Casimir bounds for Cu₁₂Fe₄ as a triangulated polyhedron with 16 vertices

Sites 1, 3, 11, 13 are Fe³⁺ (s = 5/2); sites 2, 4…10, 12, 14, 15, 16 are Cu²⁺ (s = 1/2). H = Σ J Sᵢ·Sⱼ over 42 bonds (model values, cm⁻¹):
J = 60 on the path 5–6–…–11, 1–7, 3–5, 5–8, 5–15, 6–9, 6–10, 6–15, 7–9, 8–15, 8–16, 9–16, 10–15, 13–16, 15–16
J = 40 on 1–2, 1–4, 2–3, 3–4, 11–12, 11–14, 12–13, 13–14
J = 20 on 2–6, 4–8, 9–12, 14–15
J = 10 on 2–4, 2–5, 2–7, 4–5, 4–7, 10–12, 10–14, 12–14, 12–16, 14–16
Bound E₀, the lowest of its 5,308,416 energies, by splitting H into solvable pieces.

Bounds are rounded outwards (lower ones down, upper ones up). Gaps, the slack and its shares come from the printed numbers.

If H is a sum of pieces, E₀ is at least the sum of their lowest eigenvalues. S(A) sums the spins on the sites A, so S(A)² = Σ s(s+1) + 2Σ Sᵢ·Sⱼ. Two such spins of sizes a and b, coupled to c (written a ⊗ b → c), have S(A)·S(B) = [c(c+1) − a(a+1) − b(b+1)]/2. Images are under the 8 symmetries generated by (2 4)(6 8)(10 16)(11 13), (1 3)(5 7)(9 15)(12 14) and (1 13 3 11)(2 12 4 14)(5 10 7 16)(6 9 8 15).

Minimizing each bond, E₀ ≥ −8×40×(1/2)×(5/2 + 1) − 4×60×(1/2)×(5/2 + 1) − 10×10×(1/2)×(1/2 + 1) − 4×20×(1/2)×(1/2 + 1) − 16×60×(1/2)×(1/2 + 1) = −1835. That would need S₂·S(1,3…7) = −2×1.75 − 4×0.75 = −6.5, below its minimum −4.

A star is a site with some of its neighbours. A linear program shares the couplings among stars:
  2.5 S₂·S(1,3,4,5) ≥ −2.5×(1/2)×(6 + 1) = −8.75 [8 images]
  60 S₅·S(3,6,8,15) ≥ −60×(1/2)×(4 + 1) = −150; likewise S₇·S(1,6,8,9), S₁₀·S(6,9,11,15) and S₁₆·S(8,9,13,15)
  7.5 S₂·S(1,3,5) ≥ −7.5×(1/2)×(11/2 + 1) = −24.375 [8 images]
  20 S₂·S(1,3,6) ≥ −20×(1/2)×(11/2 + 1) = −65; likewise S₄·S(1,3,8), S₁₂·S(9,11,13) and S₁₄·S(11,13,15)
  30 S₆·S(9,15) ≥ −30×(1/2)×(1 + 1) = −30; likewise S₈·S(9,15), S₉·S(6,8) and S₁₅·S(6,8)
Pairs in several pieces get their full J: 20 + 2×7.5 + 2×2.5 = 40 on 1–2; 4×2.5 = 10 on 2–4; 7.5 + 2.5 = 10 on 2–5; 2×30 = 60 on 6–9 (and pairs equivalent by symmetry). So E₀ ≥ −8×8.75 − 4×150 − 8×24.375 − 4×65 − 4×30 = −1245. No weights do better: ⟨Sᵢ·Sⱼ⟩ = −1.5 on 1–2; −1.75 on 1–7; −0.25 on 2–4, 2–5, 2–6, 5–6, 5–15; −0.5 on 6–9 (and images) obeys all such inequalities at this energy. But it makes S(1,2,4,7)² = 11 + 2×(−2×1.5 − 1.75 − 3×0.25) = 0, below its minimum 2.

Adding triangles and tetrahedra:
  2.5 S(1,2,4,7)² ≥ 2.5×1×2 = 5; likewise S(2,3,4,5)², S(10,11,12,14)² and S(12,13,14,16)²
  20 S₂·S(1,3,6) ≥ −20×(1/2)×(11/2 + 1) = −65; likewise S₄·S(1,3,8), S₁₂·S(9,11,13) and S₁₄·S(11,13,15)
  30 S₅·S(3,6,8) ≥ −30×(1/2)×(7/2 + 1) = −67.5; likewise S₇·S(1,6,8), S₁₀·S(9,11,15) and S₁₆·S(9,13,15)
  2.5 S(1,2,7)² ≥ 2.5×(3/2)×(5/2) = 9.375 [8 images]
  10 S₂·S(1,3) ≥ −10×(1/2)×(5 + 1) = −30; likewise S₄·S(1,3), S₁₂·S(11,13) and S₁₄·S(11,13)
  15 S(5,6,15)² ≥ 15×(1/2)×(3/2) = 11.25 [8 images]
  15 S₁·S₇ ≥ −15×(1/2)×(5/2 + 1) = −26.25; likewise S₃·S₅, S₁₀·S₁₁ and S₁₃·S₁₆
Pairs in several pieces get their full J: 20 + 10 + 2×5 = 40 on 1–2; 30 + 15 + 3×5 = 60 on 1–7; 2×5 = 10 on 2–4, 2–5; 2×30 = 60 on 5–6, 5–15, 6–9 (and pairs equivalent by symmetry). Subtract the squares' s(s+1) terms, 30×8.75 + 430×0.75 = 585. So E₀ ≥ 4×5 − 4×65 − 4×67.5 + 8×9.375 − 4×30 + 8×11.25 − 4×26.25 − 585 = −1155. Bicliques such as S(2,4)·S(1,3,5,7) gain nothing.

S(A)², S(B)² and S(A)·S(B) commute, so mixed pieces are solvable too, bonded or not:
  30 S₅·S(2,3,6,8,15) + (15/7) S(2,3,6,8,15)² is least at 1/2 ⊗ 7/2 → 3: 30×(−9/4) + (15/7)×(63/4) = −135/4 [8 images]
  −(30/7) S(1,2)·S(6,8,9) + (5/14) S(1,2)² + (75/14) S(6,8,9)² is least at 3 ⊗ 1/2 → 7/2: −(30/7)×(3/2) + (5/14)×12 + (75/14)×(3/4) = 15/8 [8 images]
  15 S(1,3)·S(2,4) + 5 S(2,4)² is least at 5 ⊗ 1 → 4: 15×(−6) + 5×2 = −80 [2 images]
  20 S₂·S(1,3,6) ≥ −20×(1/2)×(11/2 + 1) = −65; likewise S₄·S(1,3,8), S₁₂·S(9,11,13) and S₁₄·S(11,13,15)
  −20 S₂·S₅ ≥ −20×(1/2)×(1/2) = −5; likewise S₂·S₇, S₄·S₅, S₄·S₇, S₁₀·S₁₂, S₁₀·S₁₄, S₁₂·S₁₆ and S₁₄·S₁₆
  −60 S₆·S₈ ≥ −60×(1/2)×(1/2) = −15; likewise S₉·S₁₅
Pairs in several pieces get their full J: 20 + 15 + 30/7 + 5/7 = 40 on 1–2; 2×30/7 − 2×30/7 = 0 on 1–6, 1–9, 2–8; 2×30 = 60 on 1–7, 5–6, 5–15; 30 − 20 = 10 on 2–5; 20 + 2×30/7 − 2×30/7 = 20 on 2–6; 30/7 − 30/7 = 0 on 2–9; 4×75/7 + 4×30/7 − 60 = 0 on 6–8; 4×75/7 + 4×30/7 = 60 on 6–9 (and pairs equivalent by symmetry). Subtract the squares' s(s+1) terms, 220×(3/4) + 20×(35/4) = 340. So E₀ ≥ −8×135/4 + 8×15/8 − 2×80 − 4×65 − 8×5 − 2×15 − 340 = −1085.

Any state's mean energy bounds E₀ from above. A collinear state with 2, 4, 5, 7, 9, 11, 13, 15 down frustrates 14 bonds and gives −4×75 − 8×50 − 12×15 − 4×5 + 10×2.5 + 4×15 = −815. In a coupled state Sᵢ acts as gᵢS(A) (projection theorem), with g = 1 at first. Joining A to B adds the energy K times the product S(A)·S(B), where K = Σ J gᵢgⱼ over the bonds between them:
  Align S(1,8) to 3: g = 1/6 for s = 1/2 and 5/6 for s = 5/2.
  Align S(2,4) to 1: g = 1/2, inner bonds 10×0.25 = 2.5.
  Align S(3,6) to 3: g = 1/6 for s = 1/2 and 5/6 for s = 5/2.
  Align S(9,11) to 3: g = 1/6 for s = 1/2 and 5/6 for s = 5/2.
  Align S(12,14) to 1: g = 1/2, inner bonds 10×0.25 = 2.5.
  Align S(13,15) to 3: g = 1/6 for s = 1/2 and 5/6 for s = 5/2.
  S(13,15) with S₁₆, 3 ⊗ 1/2 → 5/2: product (8.75 − 12 − 0.75)/2 = −2, K = 60×(5/6) + 60×(1/6) = 60, energy −120; g scales by (12 − 2)/8.75 = 8/7 and −1/7.
  S(9,11) with S₁₀, 3 ⊗ 1/2 → 5/2: product (8.75 − 12 − 0.75)/2 = −2, K = 60×(1/6) + 60×(5/6) = 60, energy −120; g scales by (12 − 2)/8.75 = 8/7 and −1/7.
  S(3,6) with S₅, 3 ⊗ 1/2 → 5/2: product (8.75 − 12 − 0.75)/2 = −2, K = 60×(5/6) + 60×(1/6) = 60, energy −120; g scales by (12 − 2)/8.75 = 8/7 and −1/7.
  S(1,8) with S₇, 3 ⊗ 1/2 → 5/2: product (8.75 − 12 − 0.75)/2 = −2, K = 60×(5/6) + 60×(1/6) = 60, energy −120; g scales by (12 − 2)/8.75 = 8/7 and −1/7.
  S(1,7,8) with S(3,5,6), 5/2 ⊗ 5/2 → 5: product (30 − 8.75 − 8.75)/2 = 6.25, K = 2×60×(−1/7)×(4/21) = −160/49, energy −1000/49; g scales by 1/2 and 1/2.
  S(9,10,11) with S(13,15,16), 5/2 ⊗ 5/2 → 5: product (30 − 8.75 − 8.75)/2 = 6.25, K = 2×60×(−1/7)×(4/21) = −160/49, energy −1000/49; g scales by 1/2 and 1/2.
  S(1,3,5,6,7,8) with S(2,4), 5 ⊗ 1 → 4: product (20 − 30 − 2)/2 = −6, K = 4×40×(10/21)×(1/2) + 4×10×(−1/14)×(1/2) + 2×20×(2/21)×(1/2) = 270/7, energy −1620/7; g scales by (30 − 6)/20 = 6/5 and −1/5.
  S(1…8) with S(12,14), 4 ⊗ 1 → 5: product (30 − 20 − 2)/2 = 4, K = 0, energy 0; g scales by (20 + 4)/30 = 4/5 and 1/5.
  S(1…8,12,14) with S(9,10,11,13,15,16), 5 ⊗ 5 → 0: product (0 − 30 − 30)/2 = −30, K = 2018/245, energy −12108/49.
So E₀ ≤ 2×2.5 − 4×120 − 2×1000/49 − 1620/7 − 12108/49 = −48723/49, with S = 0.

method | certified E₀ | relative gap to −1036.4
42 bonds | ≥ −1835.0 | 77%
+ 700 stars | ≥ −1245.0 | 20%
+ 36 triangles and tetrahedra | ≥ −1155.0 | 11%
+ 109 bicliques | ≥ −1155.0 | 11%
32 pieces as above | ≥ −1085.0 | 4.7%
best mixed pieces found on pairs, ≤ 6 connected sites, stars or bicliques (0.6 s) | ≥ −1075.5 | 3.8%
SDP, ⟨O†O⟩ ≥ 0 for O linear in the spins (26 moments, <0.1 s) | ≥ −1819.1 | 76%
SDP, O quadratic (893 moments, 1 s) | ≥ −1044.1 | 0.74%
collinear | ≤ −815.0 | 21%
coupled | ≤ −994.3 | 4.1%
matrix-product state (80 multiplets kept, S = 0, 2 s) | ≤ −1036.4 | 0

Uncertified ⟨Sᵢ·Sⱼ⟩, averaged over images, in the matrix-product state (coupled state in brackets): −1.47 (−1.43) on 1–2, −1.66 (−1.67) on 1–7, 0.25 (0.25) on 2–4, 0.22 (0.21) on 2–5, −0.21 (−0.29) on 2–6, −0.25 (−0.25) on 5–6, 0.19 (0.20) on 5–15, −0.40 (−0.26) on 6–9. The last split's slack, −1036.4 + 1085 = 48.6, divides among its pieces by how far their means in that state (from unrounded correlations) exceed their minima:
piece | mean | minimum | share with images
−(30/7) S(1,2)·S(6,8,9) + (5/14) S(1,2)² + (75/14) S(6,8,9)² | 4.93 | 1.875 | 50%
30 S₅·S(2,3,6,8,15) + (15/7) S(2,3,6,8,15)² | −32.75 | −33.75 | 16%
20 S₂·S(1,3,6) | −63.1 | −65 | 16%
−20 S₂·S₅ | −4.42 | −5 | 10%
15 S(1,3)·S(2,4) + 5 S(2,4)² | −78.3 | −80 | 7%
−60 S₆·S₈ | −14.82 | −15 | 1%